Ground-state bootstrap of a double well coupled to two harmonic modes

On the whole of ℝ³, with ħ = 1, H = ½(p_x² + p_y² + p_z²) + V and
  V = 0.5(x² − 3)² + 3(y − x/2)² + 0.25(z − x²/2)².
Bound the ground energy E₀ on both sides.

Bounds, including derived ones, are rounded outwards (lower ones down, upper ones up). Widths and growth factors come from the printed numbers, and keep two significant digits.

Expanded, V = 0.5625x⁴ − 0.25x²z − 2.25x² − 3xy + 3y² + 0.25z² + 4.5. The ground state is invariant under (x, y) → (−x, −y). The partial derivatives of V are
  V_x = 2.25x³ − 0.5xz − 4.5x − 3y
  V_y = −3x + 6y
  V_z = −0.25x² + 0.5z
Stationarity, ⟨[H, O]⟩ = 0, gives
  O = xp_x: ⟨p_x²⟩ = 2.25⟨x⁴⟩ − 0.5⟨x²z⟩ − 4.5⟨x²⟩ − 3⟨xy⟩
  O = yp_y: ⟨p_y²⟩ = −3⟨xy⟩ + 6⟨y²⟩
  O = zp_z: ⟨p_z²⟩ = −0.25⟨x²z⟩ + 0.5⟨z²⟩
  O = p_z: −0.25⟨x²⟩ + 0.5⟨z⟩ = 0
  O = xp_y − yp_x: −2.25⟨x³y⟩ + 0.5⟨xyz⟩ − 3⟨x²⟩ + 10.5⟨xy⟩ + 3⟨y²⟩ = 0
So E₀ = ⟨ε⟩, with ε = 1.6875x⁴ − 0.625x²z − 4.5x² − 6xy + 6y² + 0.5z² + 4.5.

Every state has ⟨O†O⟩ ≥ 0, and the ground state also has ⟨O†[H, O]⟩ ≥ 0, as O cannot lower its energy. For O = ∂_x + W, with a polynomial W, these are ⟨P⟩ ≥ 0 and ⟨N⟩ ≥ 0, where
  P = xV_x + W² − W_x, N = ½V_xx − 2WV_x + 0.5|∇W|², and likewise in the other variables.

From below:
  O = ∂_x + 0.66x − y: P₁ = 2.25x⁴ − 0.5x²z − 4.0644x² − 4.32xy + y² − 0.66
  O = ∂_y − x + 2.2y: P₂ = x² − 7.4xy + 10.84y² − 2.2
  O = ∂_z + 0.7z − 0.35x²: P₃ = 0.1225x⁴ − 0.74x²z + 0.99z² − 0.7
  ε − 0.5P₁ − 0.5P₂ − 0.5P₃ = 0.50125x⁴ − 0.005x²z − 2.9678x² − 0.14xy + 0.08y² + 0.005z² + 6.28
This equals 1.63 + Σ vᵀGv, where the positive pivots of G's Gaussian elimination show that it is a sum of squares:
  v = (z, x², 1), G = [0.005, −0.0025, 0; −0.0025, 0.50125, −1.5154; 0, −1.5154, 4.65], pivots ≈ 0.0050, 0.50, 0.057
  v = (y, x), G = [0.08, −0.07; −0.07, 0.063], pivots ≈ 0.080, 0.0018
Hence E₀ ≥ 1.63.

Give weight 1 to x and weight 2 to y, z and each momentum. Both conditions, for all O up to a total weight, and stationarity, for products of two such O, form a semidefinite program in the moments. Its least and greatest ⟨H⟩ bound E₀, and its duals are checked exactly. The width between the bounds is relative to the zero-point energy, E₀ − min V ≈ 3.36.

constraints | free moments | lower | upper | width | seconds
⟨V⟩ with position moments only | 7 | 0 | none | — | 0.01
weight 2, without ⟨O†[H, O]⟩ ≥ 0 | 6 | 1.75 | none | — | 0.02
weight 2 (8 operators) | 6 | 1.75 | 4.97 | 0.96 | 0.03
weight 3 (14 operators) | 15 | 3.17 | 4.92 | 0.52 | 0.05
weight 4 (35 operators) | 33 | 3.3558 | 3.3628 | 0.0021 | 0.3
weight 5 (56 operators) | 71 | 3.35707 | 3.3623 | 0.0016 | 1
weight 6 (112 operators) | 117 | 3.35719170 | 3.3571930 | 3.9×10⁻⁷ | 14
weight 7 (168 operators) | 227 | 3.35719185 | 3.35719187 | 6.0×10⁻⁹ | 85

Trial states give E₀ ≤ 3.430 (Hartree product) and E₀ ≤ 3.3571973 (34 oscillator states a variable). The bootstrap's upper bound passes the first at weight 4.

With constraints left out at weight 4, each bound's distance from the opposite end of the best interval, [3.35719185, 3.35719187], grows by the factor in brackets:

restriction | lower | upper
momenta appear in no product | 2.88 (×340) | 4.94 (×280)
no O above weight 2 mixes variables | 3.301 (×40) | 4.09 (×130)
⟨O†O⟩ only without momenta | 2.27 (×780) | 3.49 (×24)
⟨O†[H, O]⟩ ≥ 0 only to weight 3, stationarity kept | 3.24 (×84) | 4.43 (×190)
⟨O†O⟩ only to weight 3 | 3.3473 (×7.1) | 3.413 (×10)

The same constraints bound other means. The further columns are uncertified.

mean of | certified at weight 4 | a loose optimum at weight 2, without ⟨O†[H, O]⟩ ≥ 0 | Hartree product state
z | [1.318, 1.331] | 1.51 | 1.34
x² | [2.637, 2.662] | 3.011 | 2.68
y² | [0.8345, 0.8428] | 0.89 | 0.84
z² | [2.493, 2.522] | 2.97 | 2.50
xy | [1.272, 1.287] | 1.42 | 1.27
y²z² | [2.173, 2.213] | not fixed | 2.10
x²z² | [6.98, 7.10] | not fixed | 6.71
x⁴ | [8.520, 8.620] | 9.068 | 8.63
p_x² | [1.666, 1.715] | 0.33 | 1.75

The loose optimum has ⟨x⁴⟩/⟨x²⟩² = 1.00, as if |x| took a single value, while the true ratio is in [1.202, 1.240]. The variance of y is at least 0.834, so the dipole sum rule makes its polarizability at least 4 × 0.834² ≥ 2.782. The harmonic approximation min V + ½Σω, with min V ≈ 0 and ω ≈ 0.66, 2.26, 3.99, gives 3.455, which is provably too high.